Choosing moments to bound the energy of a bow tie in the extended Hubbard model

The five sites have one orbital each, and the six bonds are 1–2–3, 4–5, 1–3, 1–4 and 1–5. The Hamiltonian is H = −t Σ hᵢⱼ + U Σ nᵢ↑nᵢ↓ + V Σ (nᵢ − 1)(nⱼ − 1), where hᵢⱼ = Σσ (c†ᵢσ cⱼσ + h.c.) hops along a bond. Here t = 1, U = 4 and V = 1.5 on the bonds, so energies are in units of t.

E₀ is the lowest energy of this finite lattice model with five electrons. Which of 10 families of constraints raise a lower bound on it most cheaply?

Bounds are rounded outwards (lower ones down, upper ones up), and in the table of candidates, shares between 1.5% and 2% are rounded down. Unless stated otherwise, gaps and percentages come from the printed numbers.

The one-electron levels are −2.562, −1, 1 (twice) and 1.562, so five free electrons leave an open shell, with one in the two orbitals at 1, at a total of −6.12. With the interaction, the best determinant found gives E₀ ≤ −3.00640, and a numerical eigenvector of spin 1/2 over 100 determinants gives E₀ ≤ −3.43911. Their difference, 0.43271, serves as the correlation energy.

A ground state chosen with total Sᶻ = ½ makes the matrix ⟨A†B⟩ positive semidefinite for A, B in any list of operators, and has ⟨A†(Σnᵢ − 5)⟩ = ⟨A†(Sᶻ − ½)⟩ = 0, so the least ⟨H⟩ under these conditions is a lower bound. The first list has 1, cᵢσ, nᵢ, nᵢ↑nᵢ↓, cᵢ↑cᵢ↓, the spins Sᵢ and their adjoints. Operators that lead to an impossible sector are set to annihilate the state. Averaging over the eight permutations of the sites that preserve H leaves 39 unknown moments, and the bound is −6.00001. No state has the optimal moments found. They make site 1 empty, single and double with probabilities p₀ = 0.000, p₁ = 1.000 and p₂ = 0.000, for which Cauchy–Schwarz limits √(⟨h₁₂⟩² + ⟨h₁₃⟩² + ⟨h₁₄⟩² + ⟨h₁₅⟩²) to √(8p₁)(√p₀ + √p₂) = 0.00, yet they have √(1.000² + 1.000² + 1.000² + 1.000²) = 2.00.

At site 1 the equations of motion are
  [c₁↑, H] = −c₂↑ − c₃↑ − c₄↑ − c₅↑ + 4n₁↓c₁↑ + φc₁↑,
  [n₁↓c₁↑, H] = 4n₁↓c₁↑ + φn₁↓c₁↑ − (n₁↓c₂↑ − S⁻₁c₂↓ + c†₂↓c₁↑c₁↓) − (n₁↓c₃↑ − S⁻₁c₃↓ + c†₃↓c₁↑c₁↓) − (n₁↓c₄↑ − S⁻₁c₄↓ + c†₄↓c₁↑c₁↓) − (n₁↓c₅↑ − S⁻₁c₅↓ + c†₅↓c₁↑c₁↓),
where φ = 1.5(n₂ − 1) + 1.5(n₃ − 1) + 1.5(n₄ − 1) + 1.5(n₅ − 1) is the potential of the other sites.
They suggest some of these 10 candidates, each taken together with adjoints, spin-rotated images and i ↔ j:
- Hubbard operators: nᵢ↓cᵢ↑ on the 5 sites
- bond hops: c†ᵢσ cⱼσ′ on the 6 bonds
- bond pairs: cᵢσ cⱼσ′ on the 6 bonds
- spin-dressed electrons: Sᶻᵢcⱼ↑ + S⁻ᵢcⱼ↓ on the 6 bonds
- charge-dressed electrons: nᵢcⱼ↑ on the 6 bonds
- exchange operators: Sᵢ·Sⱼ on the 6 bonds
- spin-dressed Hubbard operators: Sᶻᵢ(nⱼ↓ − ½)cⱼ↑ + S⁻ᵢ(nⱼ↑ − ½)cⱼ↓ on the 6 bonds
- distant charge dressings: nᵢcₖ↑ on the 4 pairs i, k two bonds apart
- three-site operators: the spin-½ parts of c†cc, one factor per site, on the 6 connected triples
- three-site density matrices: ρ ⪰ 0 on the 6 connected triples

Each round tries every candidate left. The table gives the share of the remaining gap that it closes, and in brackets the moments that it adds. Of those that close at least 2% and a third of the round's largest share, the best per added moment is kept. A row ends when its family is kept. We stop after six rounds. Figures for sets whose bounds aren't printed use unrounded values.

candidate | round 1 | round 2 | round 3 | round 4 | round 5 | round 6
Hubbard operators | 67% (14)
bond hops | 89% (55) | 68% (49) | 66% (30)
bond pairs | 76% (31) | 38% (25)
spin-dressed electrons | 0% (48) | 49% (47) | 26% (40) | 33% (33)
charge-dressed electrons | 60% (45) | 38% (41) | 50% (35) | 17% (29) | 36% (40)
exchange operators | 0% (15) | 0% (15) | 0% (15) | 0.3% (29) | 11% (18) | 4% (16)
spin-dressed Hubbard operators | 0.1% (54) | 20% (47) | 11% (47) | 11% (47) | 28% (50) | 51% (69)
distant charge dressings | 18% (20) | 14% (22) | 11% (22) | 1% (16) | 1.8% (33) | 4% (25)
three-site operators | 0% (124) | 9% (150) | 13% (128) | 11% (104) | 41% (138) | 78% (122)
three-site density matrices | 99% (206) | 97% (192) | 96% (171) | 90% (158) | 87% (135) | 84% (115)

round | added | moments | largest block | seconds for the kept set | E₀ ≥ | gap/correlation energy
1 | Hubbard operators | 53 | 5 | 0.04 | −4.27636 | 193%
2 | bond pairs | 78 | 5 | 0.1 | −3.96070 | 121%
3 | bond hops | 108 | 11 | 0.1 | −3.61863 | 41%
4 | spin-dressed electrons | 141 | 11 | 0.1 | −3.55962 | 28%
5 | charge-dressed electrons | 181 | 11 | 0.1 | −3.51596 | 18%
6 | spin-dressed Hubbard operators | 250 | 12 | 0.2 | −3.47715 | 8.8%

The spin-dressed electrons work together with the Hubbard operators: they raise the bound by under 0.001 in round 1, but by 0.410 in round 2. Once the Hubbard operators are in, the gain from bond hops falls from 2.285 to 0.566. Leaving one family out of the final set multiplies its gap by 3.0 (Hubbard operators), 1.09 (bond pairs), 1.43 (bond hops), 3.3 (spin-dressed electrons), 2.3 (charge-dressed electrons) and 2.0 (spin-dressed Hubbard operators).

Here are some uncertified moments of the optima found, beside the symmetry-averaged trial state's. Some spin correlations are left out.

moment | round 1 | round 2 | round 6 | trial state
⟨n₁⟩ | 0.854 | 0.881 | 0.896 | 0.883
⟨n₂⟩ | 1.036 | 1.030 | 1.026 | 1.029
⟨n₁↑n₁↓⟩ | 0.115 | 0.113 | 0.134 | 0.136
⟨n₂↑n₂↓⟩ | 0.111 | 0.129 | 0.140 | 0.143
⟨h₁₂⟩ | 0.926 | 0.924 | 0.854 | 0.860
⟨h₂₃⟩ | 0.913 | 0.856 | 0.953 | 0.942
⟨S₁·S₂⟩ | – | – | −0.141 | −0.140
⟨S₂·S₃⟩ | – | – | −0.180 | −0.165

The mean occupations per one-electron orbital, each rounded on its own, are:

level | round 1 | round 2 | round 6 | trial state
−2.562 | 1.970 | 1.938 | 1.937 | 1.935
−1.000 | 1.780 | 1.776 | 1.767 | 1.768
1.000 | 0.580 | 0.602 | 0.550 | 0.558
1.562 | 0.089 | 0.082 | 0.197 | 0.181

With the multipliers checked in interval arithmetic, the families kept give −3.47715 ≤ E₀ ≤ −3.43911. For other values of V, here is the bracket with the first list and Hubbard operators, and the share of it that one more family closes.

V | 0 | 0.5 | 1 | 2 | 4
E₀ ≤ | −2.646 | −2.878 | −3.141 | −3.775 | −5.590
E₀ ≥ | −3.433 | −3.686 | −3.967 | −4.620 | −6.694
bond hops | 52% | 58% | 64% | 70% | 72%
bond pairs | 30% | 43% | 41% | 33% | 19%
spin-dressed electrons | 74% | 69% | 60% | 37% | 3%
charge-dressed electrons | 24% | 29% | 34% | 40% | 38%
exchange operators | 0% | 0% | 0% | 0% | 0%
spin-dressed Hubbard operators | 24% | 23% | 22% | 17% | 0.1%
distant charge dressings | 0.2% | 6% | 11% | 15% | 3%
three-site operators | 11% | 11% | 10% | 5% | 0.2%
three-site density matrices | 96% | 97% | 97% | 98% | 97%